A ring of 13 squares around 1/6 of a flux quantum

· A B C D ·
· E F ○ G H
I J K L M ·

A flux f = 1/6 threads the hole ○, and the lettered unit squares are field-free, with Neumann walls. Bound the lowest eigenvalue λ₁ of the continuum magnetic Laplacian.

Bounds, including those on the difference between two levels, are rounded outwards (lower ones down, upper ones up). Gaps and that difference come from the printed bounds.

For an upper bound, let ψ have constant modulus, and let its phase change only across the strips from the hole to the outside: C and L of length 1; EF and GH of length 2. They add like resistors, to Σ1/length = 3, so λ₁ ≤ (π/3)²/(13×3) ≤ 0.0282.

From below, split ψ into its means on the squares and a remainder, which costs at least π². That gives 1/λ₁ ≤ 1/a + 1/π², where a is the lowest level of the squares' graph Laplacian, with the phase π/3 on KL. Less 0.0113, that matrix has these Gaussian pivots:

square | neighbours | diagonal | pivot
A | B E | 1.9887 | 1.989
B | A C F | 2.9887 | 2.486
C | B D | 1.9887 | 1.586
D | C G | 1.9887 | 1.358
E | A F J | 2.9887 | 2.346
F | B E K | 2.9887 | 1.742
G | D H M | 2.9887 | 2.216
H | G | 0.9887 | 0.537
I | J | 0.9887 | 0.989
J | E I K | 2.9887 | 1.370
K | F J L | 2.9887 | 1.117
L | K M | 1.9887 | 1.093
M | G L | 1.9887 | 0.00079

All 13 are positive, so a > 0.0113 and λ₁ ≥ 0.0112. On Crouzeix–Raviart triangles of diameter h:

h | edges | Liu's bound | linear Ritz | gap/Ritz | time
1 | 89 | 0.0127 | 0.0169 | 25% | 10 ms
1/2 | 334 | 0.0137 | 0.0155 | 12% | 20 ms
1/4 | 1292 | 0.01420 | 0.01488 | 4.6% | 40 ms
1/8 | 5080 | 0.01439 | 0.01467 | 1.9% | 0.1 s

Given Liu's bound on a higher level, Lehmann–Goerisch with quartic elements encloses two.

f | graph bound | given | λ₁ | λ₂ | strips' bound
1/16 | 0.00160 | λ₃ ≥ 0.728 | 0.002067 to 0.002068 | 0.3178 to 0.3179 | π²/2496 ≤ 0.00396
1/8 | 0.00641 | λ₃ ≥ 0.731 | 0.008221 to 0.008223 | 0.3045 to 0.3046 | π²/624 ≤ 0.0159
1/6 | 0.0112 | λ₃ ≥ 0.734 | 0.01452 to 0.01453 | 0.2916 to 0.2917 | π²/351 ≤ 0.0282
1/4 | 0.0249 | λ₃ ≥ 0.739 | 0.03204 to 0.03206 | 0.2590 to 0.2592 | π²/156 ≤ 0.0633
3/8 | 0.0528 | λ₃ ≥ 0.745 | 0.06771 to 0.06772 | 0.2040 to 0.2041 | 3π²/208 ≤ 0.143
7/16 | 0.0668 | λ₃ ≥ 0.746 | 0.08559 to 0.08561 | 0.1805 to 0.1806 | 49π²/2496 ≤ 0.194
1/2 | 0.0737 | λ₃ ≥ 0.747 | 0.09432 to 0.09434 | 0.1699 to 0.1700 | π²/39 ≤ 0.254

At f = 1/2 they avoid crossing by 0.0755 to 0.0757, and the lower quartic state has these probabilities, in percent and uncertified:

   · 12.6  9.5  4.2  1.0    ·
   · 13.5 10.9    ○  0.2 <0.1
17.0 14.4 10.4  4.9  1.4    ·